What an optimal T2′ certificate looks like

Example 1: the molecule C₃H₉P (SMILES CCPC), in 6-31G

The molecule C₃H₉P (SMILES CCPC, with its heavy atoms numbered from the left). Its nuclei are fixed at these points, in Å:
C1 −0.071 −0.006 −2.193
C2 0.074 0.635 −0.82
P 0.137 −0.651 0.529
C4 −0.077 0.479 1.981
H5 0.755 −0.688 −2.383
H6 −0.08 0.754 −2.972
H7 −0.999 −0.574 −2.253
H8 1.009 1.202 −0.77
H9 −0.751 1.328 −0.63
H10 −1.219 −0.998 0.431
H11 −0.894 1.182 1.827
H12 0.849 1.029 2.141
H13 −0.276 −0.122 2.867
We keep 26 electrons in 50 localized RHF/6-31G orbitals, and freeze 16 core electrons. Filled in Hartree–Fock: 1 = σ(C1–C2), 2 = σ(C1–H5), 3 = σ(C1–H6), 4 = σ(C1–H7), 5 = σ(C2–P), 6 = σ(C2–H8), 7 = σ(C2–H9), 8 = sp(P), 9 = σ(P–C4), 10 = σ(P–H10), 11 = σ(C4–H11), 12 = σ(C4–H12), 13 = σ(C4–H13). Empty: 14 = σ*(C1–C2), 15 = σ*(C1–H5), 16 = σ*(C1–H6), 17 = σ*(C1–H7), 18 = σ*(C2–P), 19 = σ*(C2–H8), 20 = σ*(C2–H9), 21 = σ*(P–C4), 22 = σ*(P–H10), 23 = σ*(C4–H11), 24 = σ*(C4–H12), 25 = σ*(C4–H13). Outer (empty, and beyond the valence shells): 26–29 = s, px, py, pz on C1; 30–33 = s, px, py, pz on C2; 34–37 = s, px, py, pz on P; 38–41 = s, px, py, pz on C4; 42 = s on H5; 43 = s on H6; 44 = s on H7; 45 = s on H8; 46 = s on H9; 47 = s on H10; 48 = s on H11; 49 = s on H12; 50 = s on H13.

H is the Hamiltonian in these orbitals, defined by its integrals rounded to doubles, and E₀ is its lowest singlet energy, in this finite basis and not the continuum. Energies are in millihartree, measured from the Hartree–Fock energy, rounded to −459.46389 hartree. Hartree–Fock means the solution that our iterations reach, which need not be the lowest. Bounds are proved, rounding errors included, and other numbers are only computed. The bounds are rounded outwards, and the windows between them come from the printed numbers. A solve can stop short of its optimum, usually by under 0.1 millihartree, so two solves of the same program can differ slightly.

A lower bound L comes from a semidefinite program that writes H − L as a sum of squares, plus terms that vanish at this electron number and spin. The P, Q and G conditions supply the squares O†O in which O is a sum of terms a_p a_q (P), of terms a†_p a†_q (Q), or of terms a†_p a_q and a constant (G). The T2′ condition supplies (C + u)†(C + u) + (C + v)(C + v)†, whose three-body parts cancel. Here C is a sum of cubic terms a†_p a_q a_r, and u and v are sums of single annihilators. We use the doublet part of T2′, in which C has spin ½ and is a sum of terms E_pq a_r, where E_pq = a†_p↑ a_q↑ + a†_p↓ a_q↓. The dual program minimizes the energy over one- and two-electron density matrices that give the vanishing terms a zero mean and no allowed square a negative one. No real state need have these relaxed density matrices. A square's mean is a quadratic form in its coefficients, so each condition says that this form's matrix has no negative eigenvalue. To write it, we normal-order the terms with respect to Hartree–Fock, and count distinct products of spin-orbital operators as orthonormal.

An upper bound comes from a trial state, for which we try two or more choices of orbitals and starting point, suggested by a rough solve with T2′, and keep the most promising. Apart from the bound, we compute the state's second-order perturbation correction, from a random sample of its terms if there are too many to sum. After the rough solve, each solve starts near the trial state's density matrices or from an earlier solution, so a relaxed value that hardly affects the lower bound can stay too close to the trial state's.

A selected-CI trial state of about 2 million determinants in localized orbitals gives E₀ ≤ −386.1, and second-order perturbation theory would lower its energy by 11.5. P, Q and G give E₀ ≥ −540.6, so the window between the bounds is 154.5 wide. Adding T2′ gives E₀ ≥ −403.5, a window of 17.4.

Where the energy is. The pair energy of two occupied orbitals is the mean of the terms of H that move an electron from each into the empty orbitals.
pair (a selection) | in the trial state | relaxed, with P, Q and G | relaxed, with T2′ too
1,1: σ(C1–C2), σ(C1–C2) | −14.3 | −20.5 | −14.8
1,5: σ(C1–C2), σ(C2–P) | −6.9 | −10.9 | −7.6
3,3: σ(C1–H6), σ(C1–H6) | −18.1 | −23.8 | −18.7
5,5: σ(C2–P), σ(C2–P) | −13.2 | −19.1 | −13.8
5,6: σ(C2–P), σ(C2–H8) | −7.6 | −11.2 | −8.3
6,6: σ(C2–H8), σ(C2–H8) | −18.1 | −24.3 | −18.7
8,8: sp(P), sp(P) | −9.8 | −16.8 | −10.8
9,9: σ(P–C4), σ(P–C4) | −12.9 | −18.3 | −13.4
10,10: σ(P–H10), σ(P–H10) | −16.6 | −21.4 | −17.1
11,11: σ(C4–H11), σ(C4–H11) | −17.8 | −23.3 | −18.3

Where the slack is. The certificate isn't unique, since a conserved quantity such as N̂ times an annihilator can be moved between C and u and v. We move all of those out of C, which makes its coefficients traceless. A block's weight is the sum of its squared coefficients, its rank counts its orthogonal squares that weigh over 1 millihartree, and its slack is the mean of its squares in the trial state. The slacks add up to the window, apart from rounding. A spin multiplet of squares counts once in the rank, and in full in the weight. With T2′, the ranks can depend on how many squares our solver starts with, and need not be what the optimum requires. With P, Q and G alone:
block | rank | weight | slack
singlet P | 627 | 27000 | 15.33
triplet P | 486 | 52000 | 15.47
singlet Q | 38 | 2900 | 9.98
triplet Q | 1 | 62 | 0.22
singlet G | 445 | 53000 | 88.02
triplet G | 256 | 25000 | 25.33
With T2′:
block | rank | weight | slack
singlet P | 194 | 13000 | 0.33
triplet P | 164 | 9600 | 0.02
singlet Q | 4 | 330 | 0.10
triplet Q | 0 | under 1 | 0.00
singlet G | 28 | 3400 | 1.95
triplet G | 14 | 220 | 0.00
T2′ | 53 | 67000 | 14.88

Dressed annihilators. The Hartree–Fock state is annihilated by a_s if s is empty and by a†_s if s is filled. So call a_s the leading term of s, in u if s is empty and in v if it is filled. Let Z be the Gram matrix of the T2′ squares' coefficients, shared equally between the two spins, and let W be its block on the leading terms. Column s of Z W⁻¹ defines a square τ_s with the coefficient 1 on the leading term of s and 0 on the other leading terms. With no repulsion, W could be f − μ on the empty orbitals and μ − f on the filled ones, for the Fock matrix f and a Fermi level μ. The table compares them, for the valence orbitals and one outer orbital of each type. It then gives, in thousandths, the trial state's mean of the leading term's square alone (n_s or 1 − n_s, for one spin), its mean of τ_s, and the mean of τ_s at the relaxed density matrices of P, Q and G, where a negative value is a violation. We start the solver with each W_ss near |f_ss − μ|. We stop it once the bound has settled, so a W_ss that hardly affects the bound can still be well off its optimal value.
orbital (a selection) | f_ss | W_ss | leading term alone | τ_s | τ_s, relaxed
1 σ(C1–C2) | −705 | 454 | 15.3 | 0.88 | −12.0
2 σ(C1–H5) | −650 | 426 | 13.6 | 0.59 | −6.9
3 σ(C1–H6) | −650 | 431 | 13.6 | 0.60 | −6.7
4 σ(C1–H7) | −651 | 428 | 13.6 | 0.58 | −6.9
5 σ(C2–P) | −620 | 392 | 17.1 | 1.07 | −10.7
6 σ(C2–H8) | −658 | 429 | 14.0 | 0.70 | −8.1
7 σ(C2–H9) | −660 | 429 | 14.0 | 0.72 | −7.5
8 sp(P) | −454 | 256 | 13.7 | 1.18 | 1.5
9 σ(P–C4) | −626 | 402 | 16.4 | 0.96 | −10.4
10 σ(P–H10) | −601 | 397 | 14.4 | 0.66 | −6.9
11 σ(C4–H11) | −664 | 439 | 13.5 | 0.58 | −6.6
12 σ(C4–H12) | −662 | 440 | 13.6 | 0.56 | −7.1
13 σ(C4–H13) | −661 | 442 | 13.6 | 0.58 | −7.2
14 σ*(C1–C2) | 614 | 416 | 12.9 | 0.64 | −8.3
15 σ*(C1–H5) | 648 | 469 | 10.6 | 0.36 | −3.2
16 σ*(C1–H6) | 648 | 469 | 10.6 | 0.36 | −3.1
17 σ*(C1–H7) | 645 | 465 | 10.7 | 0.36 | −3.2
18 σ*(C2–P) | 373 | 221 | 17.1 | 1.00 | −12.4
19 σ*(C2–H8) | 632 | 446 | 11.1 | 0.42 | −3.8
20 σ*(C2–H9) | 638 | 450 | 11.1 | 0.45 | −4.1
21 σ*(P–C4) | 374 | 226 | 16.4 | 0.93 | −11.4
22 σ*(P–H10) | 420 | 284 | 14.5 | 0.63 | −7.7
23 σ*(C4–H11) | 634 | 455 | 10.7 | 0.38 | −3.4
24 σ*(C4–H12) | 629 | 451 | 10.7 | 0.35 | −3.1
25 σ*(C4–H13) | 630 | 453 | 10.7 | 0.36 | −3.1
26 outer s(C1) | 1443 | 1244 | 0.6 | 0.07 | −0.2
27 outer px(C1) | 821 | 673 | 2.0 | 0.18 | −0.9
34 outer s(P) | 740 | 612 | 2.0 | 0.20 | −0.7
35 outer px(P) | 491 | 388 | 2.3 | 0.23 | −0.8
42 outer s(H5) | 920 | 754 | 1.2 | 0.11 | −0.1

Off the diagonal:
orbitals (a selection) | f_st | W_st
8,10 (occupied) | −111 | 101
5,8 (occupied) | −107 | 93
8,9 (occupied) | −107 | 96
9,12 (occupied) | −104 | 89
16,43 (empty) | 408 | 348
20,46 (empty) | 407 | 348
25,50 (empty) | 403 | 343
22,47 (empty) | 331 | 280

Double excitations. If the state has the amplitude t on the excitation i↑ j↓ → a↑ b↓, then to first order τ_a needs the term −t E_bj a_i and τ_i the term t E_jb a_a, in order to vanish on it. First-order perturbation theory with the diagonal of f gives t = −(ai|bj)/Δ, where Δ = f_aa + f_bb − f_ii − f_jj. The trial state's counterpart is ⟨a†_a↑ a†_b↓ a_j↓ a_i↑⟩.
i,j → a,b (a selection) | (ai|bj) | Δ | first-order t | trial state | coefficient in τ_a | in τ_i
1,1 → 14,14: σ(C1–C2), σ(C1–C2) → σ*(C1–C2), σ*(C1–C2) | 151 | 2638 | −0.057 | −0.074 | 0.073 | −0.065
2,2 → 15,15: σ(C1–H5), σ(C1–H5) → σ*(C1–H5), σ*(C1–H5) | 158 | 2596 | −0.061 | −0.082 | 0.078 | −0.066
2,2 → 42,42: σ(C1–H5), σ(C1–H5) → outer s(H5), outer s(H5) | 75 | 3140 | −0.024 | −0.026 | 0.025 | −0.020
3,3 → 43,43: σ(C1–H6), σ(C1–H6) → outer s(H6), outer s(H6) | 75 | 3094 | −0.024 | −0.026 | 0.025 | −0.020
4,4 → 44,44: σ(C1–H7), σ(C1–H7) → outer s(H7), outer s(H7) | 76 | 3130 | −0.024 | −0.026 | 0.026 | −0.020
6,6 → 19,19: σ(C2–H8), σ(C2–H8) → σ*(C2–H8), σ*(C2–H8) | 158 | 2580 | −0.061 | −0.082 | 0.079 | −0.067
6,6 → 45,45: σ(C2–H8), σ(C2–H8) → outer s(H8), outer s(H8) | 74 | 3154 | −0.023 | −0.025 | 0.024 | −0.020
7,7 → 46,46: σ(C2–H9), σ(C2–H9) → outer s(H9), outer s(H9) | 75 | 3184 | −0.024 | −0.025 | 0.025 | −0.020
8,8 → 18,18: sp(P), sp(P) → σ*(C2–P), σ*(C2–P) | 38 | 1654 | −0.023 | −0.032 | 0.033 | −0.042
8,8 → 21,21: sp(P), sp(P) → σ*(P–C4), σ*(P–C4) | 39 | 1656 | −0.024 | −0.034 | 0.035 | −0.043
9,9 → 21,21: σ(P–C4), σ(P–C4) → σ*(P–C4), σ*(P–C4) | 121 | 2000 | −0.060 | −0.081 | 0.079 | −0.077
10,10 → 22,22: σ(P–H10), σ(P–H10) → σ*(P–H10), σ*(P–H10) | 131 | 2042 | −0.064 | −0.092 | 0.082 | −0.085
11,11 → 23,23: σ(C4–H11), σ(C4–H11) → σ*(C4–H11), σ*(C4–H11) | 157 | 2596 | −0.060 | −0.082 | 0.077 | −0.066
11,11 → 48,48: σ(C4–H11), σ(C4–H11) → outer s(H11), outer s(H11) | 75 | 3164 | −0.024 | −0.026 | 0.025 | −0.020
12,12 → 49,49: σ(C4–H12), σ(C4–H12) → outer s(H12), outer s(H12) | 74 | 3136 | −0.024 | −0.025 | 0.025 | −0.020

Other terms. These are the largest coefficients of E_pq a_r in some of the τ_s. Before each we give the integral (sr|pq), to which its product with a†_s contributes.

τ_1, led by σ(C1–C2):
p,q,r | (sr|pq) | coefficient
14,14,1: σ*(C1–C2), σ*(C1–C2), σ(C1–C2) | 621 | −0.12
1,1,1: σ(C1–C2), σ(C1–C2), σ(C1–C2) | 676 | −0.10
16,16,14: σ*(C1–H6), σ*(C1–H6), σ*(C1–C2) | 102 | −0.09
29,29,14: outer pz(C1), outer pz(C1), σ*(C1–C2) | 78 | −0.09
17,17,14: σ*(C1–H7), σ*(C1–H7), σ*(C1–C2) | 101 | −0.09
15,15,14: σ*(C1–H5), σ*(C1–H5), σ*(C1–C2) | 101 | −0.09
26,14,14: outer s(C1), σ*(C1–C2), σ*(C1–C2) | −35 | 0.09
2,2,14: σ(C1–H5), σ(C1–H5), σ*(C1–C2) | 95 | −0.08

τ_5, led by σ(C2–P):
p,q,r | (sr|pq) | coefficient
8,8,18: sp(P), sp(P), σ*(C2–P) | −74 | 0.11
20,20,18: σ*(C2–H9), σ*(C2–H9), σ*(C2–P) | 118 | −0.11
19,19,18: σ*(C2–H8), σ*(C2–H8), σ*(C2–P) | 116 | −0.10
14,14,18: σ*(C1–C2), σ*(C1–C2), σ*(C2–P) | 114 | −0.10
22,22,18: σ*(P–H10), σ*(P–H10), σ*(C2–P) | −58 | 0.09
7,7,18: σ(C2–H9), σ(C2–H9), σ*(C2–P) | 111 | −0.09
36,36,18: outer py(P), outer py(P), σ*(C2–P) | −42 | 0.09
6,6,18: σ(C2–H8), σ(C2–H8), σ*(C2–P) | 108 | −0.09

τ_6, led by σ(C2–H8):
p,q,r | (sr|pq) | coefficient
45,45,6: outer s(H8), outer s(H8), σ(C2–H8) | 493 | −0.21
19,19,6: σ*(C2–H8), σ*(C2–H8), σ(C2–H8) | 630 | −0.19
45,19,45: outer s(H8), σ*(C2–H8), outer s(H8) | −74 | 0.17
45,45,19: outer s(H8), outer s(H8), σ*(C2–H8) | −116 | 0.16
6,6,6: σ(C2–H8), σ(C2–H8), σ(C2–H8) | 676 | −0.13
45,19,19: outer s(H8), σ*(C2–H8), σ*(C2–H8) | −32 | 0.11
19,45,6: σ*(C2–H8), outer s(H8), σ(C2–H8) | 124 | −0.09
19,6,19: σ*(C2–H8), σ(C2–H8), σ*(C2–H8) | 158 | −0.08

τ_7, led by σ(C2–H9):
p,q,r | (sr|pq) | coefficient
46,46,7: outer s(H9), outer s(H9), σ(C2–H9) | 496 | −0.21
20,20,7: σ*(C2–H9), σ*(C2–H9), σ(C2–H9) | 632 | −0.18
46,20,46: outer s(H9), σ*(C2–H9), outer s(H9) | −74 | 0.16
46,46,20: outer s(H9), outer s(H9), σ*(C2–H9) | −116 | 0.15
7,7,7: σ(C2–H9), σ(C2–H9), σ(C2–H9) | 679 | −0.13
46,20,20: outer s(H9), σ*(C2–H9), σ*(C2–H9) | −32 | 0.10
20,46,7: σ*(C2–H9), outer s(H9), σ(C2–H9) | 124 | −0.09
20,7,20: σ*(C2–H9), σ(C2–H9), σ*(C2–H9) | 158 | −0.08

How the squares rebuild H. The term a†_s↑ a†_p↓ a_q↓ a_r↑ has the coefficient (sr|pq) in H. The T2′ squares supply it through products of a cubic term with a single operator from u or v, which can carry any of the four indices, and through products of two cubic terms. Up to rounding, the parts in each row add up to the integral.
integral (a selection) | value | single s | single r | single p | single q | two cubic terms | P | Q and G
(3,16|3,16) | 158 | 28 | 40 | 28 | 40 | −6 | 14 | 16
(5,8|18,8) | −22 | 2 | −9 | −3 | −9 | −1 | 0 | −2
(8,9|8,21) | 23 | 9 | −1 | 9 | 3 | 1 | 0 | 2
(9,13|38,40) | −21 | −6 | −9 | −2 | −1 | −2 | 0 | 0
(10,47|22,47) | −76 | −14 | −27 | 0 | −23 | 3 | −15 | −1
(11,48|23,48) | −75 | −15 | −22 | 1 | −25 | 4 | −16 | −1
(13,25|13,25) | 157 | 28 | 38 | 28 | 38 | −7 | 14 | 17
(24,49|24,49) | 84 | −4 | −12 | −4 | −12 | −7 | 121 | 0
(25,50|25,50) | 84 | −4 | −13 | −4 | −13 | −6 | 123 | 0

Example 2: the molecule C₃H₅P (SMILES CCC#P), in 6-31G

The definitions and methods carry over from above, with every symbol now referring to this example.

The molecule C₃H₅P (SMILES CCC#P, with its heavy atoms numbered from the left). Its nuclei are fixed at these points, in Å:
C1 −0.553 2.025 0
C2 0.674 1.109 0
C3 0.291 −0.283 0
P −0.165 −1.766 0
H5 −1.162 1.841 −0.882
H6 −0.243 3.067 0
H7 −1.162 1.841 0.882
H8 1.287 1.314 0.885
H9 1.287 1.314 −0.885
We keep 22 electrons in 42 localized RHF/6-31G orbitals, and freeze 16 core electrons. Filled in Hartree–Fock: 1 = σ(C1–C2), 2 = σ(C1–H5), 3 = σ(C1–H6), 4 = σ(C1–H7), 5 = σ(C2–C3), 6 = σ(C2–H8), 7 = σ(C2–H9), 8 = σ(C3–P), 9 = π(C3–P), 10 = πz(C3–P), 11 = s(P). Empty: 12 = σ*(C1–C2), 13 = σ*(C1–H5), 14 = σ*(C1–H6), 15 = σ*(C1–H7), 16 = σ*(C2–C3), 17 = σ*(C2–H8), 18 = σ*(C2–H9), 19 = σ*(C3–P), 20 = π*(C3–P), 21 = πz*(C3–P). Outer (empty, and beyond the valence shells): 22–25 = s, px, py, pz on C1; 26–29 = s, px, py, pz on C2; 30–33 = s, px, py, pz on C3; 34–37 = s, px, py, pz on P; 38 = s on H5; 39 = s on H6; 40 = s on H7; 41 = s on H8; 42 = s on H9.

Energies are in millihartree, measured from the Hartree–Fock energy, rounded to −457.10641 hartree.

A selected-CI trial state of about 2 million determinants in localized orbitals gives E₀ ≤ −379.6, and second-order perturbation theory would lower its energy by 9.0. P, Q and G give E₀ ≥ −520.0, so the window between the bounds is 140.4 wide. Adding T2′ gives E₀ ≥ −393.7, a window of 14.1.

Where the energy is.
pair (a selection) | in the trial state | relaxed, with P, Q and G | relaxed, with T2′ too
1,1: σ(C1–C2), σ(C1–C2) | −14.5 | −21.0 | −15.0
3,3: σ(C1–H6), σ(C1–H6) | −18.2 | −23.8 | −18.7
5,5: σ(C2–C3), σ(C2–C3) | −13.2 | −20.7 | −13.7
6,6: σ(C2–H8), σ(C2–H8) | −18.3 | −24.7 | −18.8
9,9: π(C3–P), π(C3–P) | −20.0 | −22.8 | −20.6
9,10: π(C3–P), πz(C3–P) | −27.7 | −33.7 | −28.8
10,10: πz(C3–P), πz(C3–P) | −20.0 | −22.7 | −20.6

Where the slack is. With P, Q and G alone:
block | rank | weight | slack
singlet P | 466 | 23000 | 14.39
triplet P | 351 | 42000 | 13.42
singlet Q | 32 | 2400 | 9.16
triplet Q | 1 | 8.2 | 0.04
singlet G | 331 | 44000 | 78.81
triplet G | 189 | 20000 | 24.55
With T2′:
block | rank | weight | slack
singlet P | 150 | 9300 | 0.21
triplet P | 121 | 6900 | 0.02
singlet Q | 3 | 300 | 0.10
triplet Q | 0 | under 1 | 0.00
singlet G | 25 | 3200 | 1.64
triplet G | 12 | 180 | 0.00
T2′ | 45 | 56000 | 12.09

Dressed annihilators.
orbital (a selection) | f_ss | W_ss | leading term alone | τ_s | τ_s, relaxed
1 σ(C1–C2) | −715 | 396 | 16.0 | 0.93 | −13.9
2 σ(C1–H5) | −662 | 374 | 13.7 | 0.57 | −7.1
3 σ(C1–H6) | −665 | 379 | 13.7 | 0.59 | −7.3
4 σ(C1–H7) | −662 | 374 | 13.7 | 0.57 | −7.1
5 σ(C2–C3) | −822 | 475 | 14.5 | 0.84 | −15.7
6 σ(C2–H8) | −677 | 381 | 14.4 | 0.76 | −9.9
7 σ(C2–H9) | −677 | 381 | 14.4 | 0.76 | −9.9
8 σ(C3–P) | −859 | 529 | 13.6 | 0.62 | −9.5
9 π(C3–P) | −374 | 138 | 46.7 | 1.42 | −5.7
10 πz(C3–P) | −373 | 137 | 46.7 | 1.35 | −4.6
11 s(P) | −556 | 272 | 12.7 | 0.80 | −9.2
12 σ*(C1–C2) | 590 | 449 | 13.3 | 0.61 | −8.4
13 σ*(C1–H5) | 636 | 513 | 10.6 | 0.32 | −3.2
14 σ*(C1–H6) | 636 | 513 | 10.7 | 0.33 | −3.2
15 σ*(C1–H7) | 636 | 513 | 10.6 | 0.32 | −3.2
16 σ*(C2–C3) | 695 | 540 | 12.4 | 0.62 | −9.4
17 σ*(C2–H8) | 613 | 484 | 11.2 | 0.42 | −3.6
18 σ*(C2–H9) | 613 | 484 | 11.2 | 0.42 | −3.6
19 σ*(C3–P) | 567 | 474 | 13.8 | 0.58 | −7.5
20 π*(C3–P) | 172 | 114 | 45.8 | 1.82 | −18.1
21 πz*(C3–P) | 175 | 116 | 45.7 | 1.68 | −18.1
22 outer s(C1) | 1415 | 1278 | 0.6 | 0.07 | −0.2
23 outer px(C1) | 769 | 681 | 1.9 | 0.18 | −0.6
34 outer s(P) | 395 | 325 | 3.6 | 0.25 | −0.3
35 outer px(P) | 478 | 418 | 2.0 | 0.17 | −0.9
38 outer s(H5) | 899 | 791 | 1.2 | 0.10 | −0.1

Off the diagonal:
orbitals (a selection) | f_st | W_st
8,11 (occupied) | −165 | 142
1,5 (occupied) | −108 | 93
5,8 (occupied) | −105 | 92
5,7 (occupied) | −105 | 92
14,39 (empty) | 407 | 345
15,40 (empty) | 406 | 347
19,36 (empty) | 238 | 201
16,28 (empty) | 178 | 137

Double excitations.
i,j → a,b (a selection) | (ai|bj) | Δ | first-order t | trial state | coefficient in τ_a | in τ_i
1,1 → 12,12: σ(C1–C2), σ(C1–C2) → σ*(C1–C2), σ*(C1–C2) | 150 | 2610 | −0.057 | −0.075 | 0.075 | −0.064
3,3 → 14,14: σ(C1–H6), σ(C1–H6) → σ*(C1–H6), σ*(C1–H6) | 158 | 2602 | −0.061 | −0.082 | 0.077 | −0.064
3,3 → 39,39: σ(C1–H6), σ(C1–H6) → outer s(H6), outer s(H6) | 75 | 3104 | −0.024 | −0.026 | 0.025 | −0.019
4,4 → 15,15: σ(C1–H7), σ(C1–H7) → σ*(C1–H7), σ*(C1–H7) | 158 | 2596 | −0.061 | −0.082 | 0.078 | −0.065
4,4 → 40,40: σ(C1–H7), σ(C1–H7) → outer s(H7), outer s(H7) | 75 | 3122 | −0.024 | −0.026 | 0.026 | −0.019
5,5 → 16,16: σ(C2–C3), σ(C2–C3) → σ*(C2–C3), σ*(C2–C3) | 152 | 3034 | −0.050 | −0.064 | 0.063 | −0.056
5,9 → 16,20: σ(C2–C3), π(C3–P) → σ*(C2–C3), π*(C3–P) | −44 | 2063 | 0.021 | 0.021 | −0.021 | 0.017
5,10 → 16,21: σ(C2–C3), πz(C3–P) → σ*(C2–C3), πz*(C3–P) | −43 | 2065 | 0.021 | 0.021 | −0.021 | 0.016
6,6 → 17,17: σ(C2–H8), σ(C2–H8) → σ*(C2–H8), σ*(C2–H8) | 157 | 2580 | −0.061 | −0.082 | 0.080 | −0.064
6,6 → 41,41: σ(C2–H8), σ(C2–H8) → outer s(H8), outer s(H8) | 72 | 3142 | −0.023 | −0.024 | 0.022 | −0.019
8,8 → 19,19: σ(C3–P), σ(C3–P) → σ*(C3–P), σ*(C3–P) | 112 | 2852 | −0.039 | −0.045 | 0.043 | −0.041
8,9 → 19,20: σ(C3–P), π(C3–P) → σ*(C3–P), π*(C3–P) | 88 | 1972 | −0.045 | −0.045 | 0.044 | −0.044
9,9 → 20,20: π(C3–P), π(C3–P) → π*(C3–P), π*(C3–P) | 120 | 1092 | −0.110 | −0.145 | 0.146 | −0.139
9,10 → 20,21: π(C3–P), πz(C3–P) → π*(C3–P), πz*(C3–P) | 96 | 1094 | −0.088 | −0.086 | 0.097 | −0.092
10,9 → 20,21: πz(C3–P), π(C3–P) → π*(C3–P), πz*(C3–P) | 12 | 1094 | −0.011 | −0.042 | 0.036 | −0.035
11,11 → 19,19: s(P), s(P) → σ*(C3–P), σ*(C3–P) | 49 | 2246 | −0.022 | −0.027 | 0.033 | −0.034
11,11 → 20,20: s(P), s(P) → π*(C3–P), π*(C3–P) | 46 | 1456 | −0.032 | −0.038 | 0.045 | −0.056
11,11 → 21,21: s(P), s(P) → πz*(C3–P), πz*(C3–P) | 46 | 1462 | −0.031 | −0.038 | 0.045 | −0.056
11,11 → 34,34: s(P), s(P) → outer s(P), outer s(P) | 44 | 1902 | −0.023 | −0.028 | 0.031 | −0.021

Other terms.

τ_1, led by σ(C1–C2):
p,q,r | (sr|pq) | coefficient
12,12,1: σ*(C1–C2), σ*(C1–C2), σ(C1–C2) | 615 | −0.13
1,1,1: σ(C1–C2), σ(C1–C2), σ(C1–C2) | 668 | −0.10
14,14,12: σ*(C1–H6), σ*(C1–H6), σ*(C1–C2) | 101 | −0.09
15,15,12: σ*(C1–H7), σ*(C1–H7), σ*(C1–C2) | 101 | −0.09
13,13,12: σ*(C1–H5), σ*(C1–H5), σ*(C1–C2) | 101 | −0.09
22,12,12: outer s(C1), σ*(C1–C2), σ*(C1–C2) | −35 | 0.09
23,23,12: outer px(C1), outer px(C1), σ*(C1–C2) | 74 | −0.09
26,12,12: outer s(C2), σ*(C1–C2), σ*(C1–C2) | −42 | 0.08

τ_10, led by πz(C3–P):
p,q,r | (sr|pq) | coefficient
11,11,21: s(P), s(P), πz*(C3–P) | −88 | 0.18
37,37,21: outer pz(P), outer pz(P), πz*(C3–P) | −51 | 0.17
11,21,11: s(P), πz*(C3–P), s(P) | −40 | 0.16
10,21,21: πz(C3–P), πz*(C3–P), πz*(C3–P) | 120 | −0.14
34,34,21: outer s(P), outer s(P), πz*(C3–P) | −41 | 0.14
37,21,37: outer pz(P), πz*(C3–P), outer pz(P) | −27 | 0.12
34,37,11: outer s(P), outer pz(P), s(P) | 35 | −0.12
33,33,10: outer pz(C3), outer pz(C3), πz(C3–P) | 362 | −0.12

How the squares rebuild H.
integral (a selection) | value | single s | single r | single p | single q | two cubic terms | P | Q and G
(2,13|2,13) | 158 | 24 | 43 | 24 | 43 | −5 | 13 | 16
(2,38|13,38) | −74 | −13 | −24 | 1 | −26 | 3 | −14 | −1
(6,17|6,17) | 157 | 24 | 41 | 24 | 41 | −4 | 14 | 17
(6,41|17,41) | −73 | −13 | −22 | 0 | −25 | 2 | −15 | −1
(8,9|8,9) | 58 | 16 | 4 | 16 | 4 | 5 | 0 | 12
(8,10|30,33) | 43 | 22 | 6 | 2 | 3 | 9 | 0 | 1
(15,40|15,40) | 83 | −4 | −7 | −4 | −7 | −5 | 110 | 0
(18,42|18,42) | 84 | −2 | −13 | −2 | −13 | −4 | 119 | 1

Example 3: methylenephosphorane with its P–H7 bond stretched to 2.20 Å, in 6-31G*

The definitions and methods carry over from above, with every symbol now referring to this example.

Methylenephosphorane (CH₅P, SMILES C=[PH3]), with its P–H7 bond stretched from 1.38 to 2.20 Å. Its nuclei are fixed at these points, in Å:
C 0.103 0.009 −1.225
P −0.034 −0.037 0.461
H3 −0.214 −0.935 −1.664
H4 −0.456 0.847 −1.635
H5 0.796 −1.014 0.971
H6 −1.07 −0.193 1.429
H7 0.829 1.792 1.328
We keep 14 electrons in 36 delocalized RHF/6-31G* orbitals, and freeze 12 core electrons. They are named by their main parts. Filled in Hartree–Fock: 1 = σ(C–P) + σ(C–H3) + σ(C–H4) + σ(P–H5) + σ(P–H6), 2 = σ(C–H3) + σ(C–H4) − σ(P–H5) − σ(P–H6), 3 = σ(C–H3) − σ(C–H4) + σ(P–H5) − σ(P–H6), 4 = σ(C–P) − σ(C–H3) − σ(P–H6), 5 = σ(C–P) − σ(C–H4) − σ(P–H5), 6 = σ(P–H7), 7 = sp(C). Empty: 8 = σ*(P–H7), 9 = σ*(C–P) − σ*(P–H6), 10 = σ*(P–H5), 11 = σ*(C–P) + σ*(C–H3) + σ*(C–H4) + σ*(P–H6), 12 = σ*(C–P) − σ*(C–H3) − σ*(C–H4) + σ*(P–H6), 13 = σ*(C–H3) − σ*(C–H4). Outer (empty, and beyond the valence shells): 14–22 = s, px, py, pz, dxy, dyz, dz², dxz, dx²−y² on C; 23–31 = s, px, py, pz, dxy, dyz, dz², dxz, dx²−y² on P; 32 = s on H3; 33 = s on H4; 34 = s on H5; 35 = s on H6; 36 = s on H7.

Energies are in millihartree, measured from the Hartree–Fock energy, rounded to −381.28143 hartree.

A selected-CI trial state of about 1 million determinants in localized orbitals gives E₀ ≤ −299.8, and second-order perturbation theory would lower its energy by 9.7. P, Q and G give E₀ ≥ −412.2, so the window between the bounds is 112.4 wide. Adding T2′ gives E₀ ≥ −315.6, a window of 15.8.

Where the energy is.
pair (a selection) | in the trial state | relaxed, with P, Q and G | relaxed, with T2′ too
3,5 | −12.1 | −16.7 | −13.2
4,4 | −10.9 | −14.9 | −11.6
4,7 | −15.8 | −20.1 | −17.0
5,5 | −11.1 | −15.1 | −11.8
5,7 | −14.0 | −17.4 | −15.1
6,6 | −23.1 | −25.3 | −23.1
6,7 | −15.7 | −18.7 | −17.1
7,7 | −18.6 | −22.6 | −19.5

Where the slack is. With P, Q and G alone:
block | rank | weight | slack
singlet P | 438 | 35000 | 17.51
triplet P | 348 | 64000 | 12.51
singlet Q | 17 | 1400 | 6.28
triplet Q | 1 | 38 | 0.27
singlet G | 202 | 42000 | 57.27
triplet G | 121 | 21000 | 18.49
With T2′:
block | rank | weight | slack
singlet P | 142 | 11000 | 0.41
triplet P | 93 | 6400 | 0.03
singlet Q | 2 | 96 | 0.08
triplet Q | 0 | under 1 | 0.00
singlet G | 19 | 3100 | 1.71
triplet G | 4 | 22 | 0.00
T2′ | 40 | 63000 | 13.47

Dressed annihilators. Here W is nearly singular, so in forming the τ_s we don't count the leading term of 8.
orbital (a selection) | f_ss | W_ss | leading term alone | τ_s | τ_s, relaxed
1 | −982 | 607 | 12.0 | 0.73 | −12.3
2 | −804 | 472 | 14.7 | 0.93 | −12.6
3 | −592 | 293 | 17.7 | 1.16 | −13.7
4 | −564 | 264 | 21.1 | 1.44 | −16.3
5 | −523 | 228 | 20.8 | 1.39 | −14.5
6 | −414 | 150 | 64.8 | 2.09 | −18.6
7 | −304 | 37 | 53.7 | 7.34 | 20.5
8 | 86 | 47 | 85.3 | – | –
9 | 300 | 216 | 27.2 | 1.68 | −15.0
10 | 402 | 312 | 12.9 | 0.78 | −7.2
11 | 533 | 410 | 11.2 | 0.64 | −5.1
12 | 677 | 526 | 10.8 | 0.47 | −3.2
13 | 697 | 540 | 11.0 | 0.50 | −3.0
14 | 1289 | 1138 | 1.4 | 0.13 | −0.5
15 | 904 | 753 | 4.1 | 0.24 | −0.6
18 | 2236 | 2010 | 1.7 | 0.12 | −0.8
23 | 527 | 469 | 1.9 | 0.27 | −0.7
24 | 446 | 394 | 2.4 | 0.31 | 0.0
27 | 995 | 844 | 2.6 | 0.26 | −2.0
32 | 969 | 828 | 1.4 | 0.14 | 0.1

Off the diagonal:
orbitals (a selection) | f_st | W_st
20,29 (empty) | −372 | −350
10,34 (empty) | 322 | 271
17,20 (empty) | 318 | 299
13,33 (empty) | −300 | −247

Double excitations.
i,j → a,b (a selection) | (ai|bj) | Δ | first-order t | trial state | coefficient in τ_a | in τ_i
2,2 → 10,10 | 42 | 2412 | −0.017 | −0.021 | 0.018 | −0.020
3,3 → 9,9 | 36 | 1784 | −0.020 | −0.025 | 0.023 | −0.028
3,3 → 10,10 | 49 | 1988 | −0.025 | −0.032 | 0.031 | −0.030
3,5 → 10,10 | −36 | 1919 | 0.019 | 0.027 | −0.026 | 0.023
4,4 → 11,11 | 36 | 2194 | −0.016 | −0.020 | 0.021 | −0.019
4,4 → 12,12 | 52 | 2482 | −0.021 | −0.025 | 0.026 | −0.021
4,4 → 13,13 | 51 | 2522 | −0.020 | −0.025 | 0.025 | −0.020
4,6 → 8,8 | 21 | 1150 | −0.018 | −0.026 | – | −0.029
5,5 → 10,10 | 53 | 1850 | −0.029 | −0.038 | 0.040 | −0.038
5,5 → 12,12 | 43 | 2400 | −0.018 | −0.021 | 0.022 | −0.018
5,5 → 13,13 | 47 | 2440 | −0.019 | −0.024 | 0.024 | −0.018
6,6 → 8,8 | 108 | 1000 | −0.108 | −0.176 | – | −0.199
6,7 → 8,8 | −40 | 890 | 0.045 | 0.100 | – | 0.090
6,7 → 9,9 | 19 | 1318 | −0.014 | −0.024 | 0.023 | −0.027
7,4 → 9,8 | 20 | 1254 | −0.016 | −0.019 | 0.026 | −0.029
7,4 → 9,9 | −24 | 1468 | 0.016 | 0.021 | −0.025 | 0.022
7,7 → 8,8 | 34 | 780 | −0.044 | −0.083 | – | −0.064
7,7 → 9,9 | 61 | 1208 | −0.050 | −0.074 | 0.092 | −0.085
7,7 → 15,15 | 58 | 2416 | −0.024 | −0.022 | 0.028 | −0.004

Other terms.

τ_3:
p,q,r | (sr|pq) | coefficient
34,34,10 | −80 | 0.11
34,34,5 | −96 | 0.09
34,10,34 | −41 | 0.09
35,35,9 | −63 | 0.09
34,10,10 | −33 | 0.09
33,33,5 | 99 | −0.08
35,35,2 | 82 | −0.08
35,9,35 | −34 | 0.07

τ_5:
p,q,r | (sr|pq) | coefficient
34,34,10 | 104 | −0.16
33,33,5 | 328 | −0.13
34,10,10 | 39 | −0.12
34,10,34 | 44 | −0.12
34,34,3 | −96 | 0.11
34,34,2 | 96 | −0.11
33,33,13 | −59 | 0.11
10,10,10 | 64 | −0.10

τ_10:
p,q,r | (sr|pq) | coefficient
34,34,5 | 104 | 0.09
10,10,5 | 64 | 0.07
10,5,10 | 64 | 0.06
34,5,34 | 44 | 0.06
34,34,10 | 442 | 0.06
34,34,3 | −80 | −0.06
10,3,10 | −36 | −0.05
3,5,5 | −40 | −0.05

How the squares rebuild H.
integral (a selection) | value | single s | single r | single p | single q | two cubic terms | P | Q and G
(2,5|2,5) | 78 | 18 | 7 | 18 | 7 | 13 | 1 | 13
(3,5|3,5) | 84 | 14 | 10 | 14 | 10 | 23 | 1 | 12
(6,8|6,8) | 108 | 33 | 8 | 33 | 8 | 11 | 7 | 8
(6,8|36,8) | −69 | −12 | −2 | −19 | −1 | −12 | −23 | 0
(6,36|8,36) | −65 | −2 | −31 | 0 | −29 | −2 | −2 | 0
(7,9|7,9) | 61 | 4 | 15 | 4 | 15 | 12 | 5 | 8
(8,36|8,36) | 97 | 1 | 38 | 1 | 38 | 0 | 21 | 0
(10,34|10,34) | 81 | −1 | −2 | −1 | −2 | −3 | 90 | 0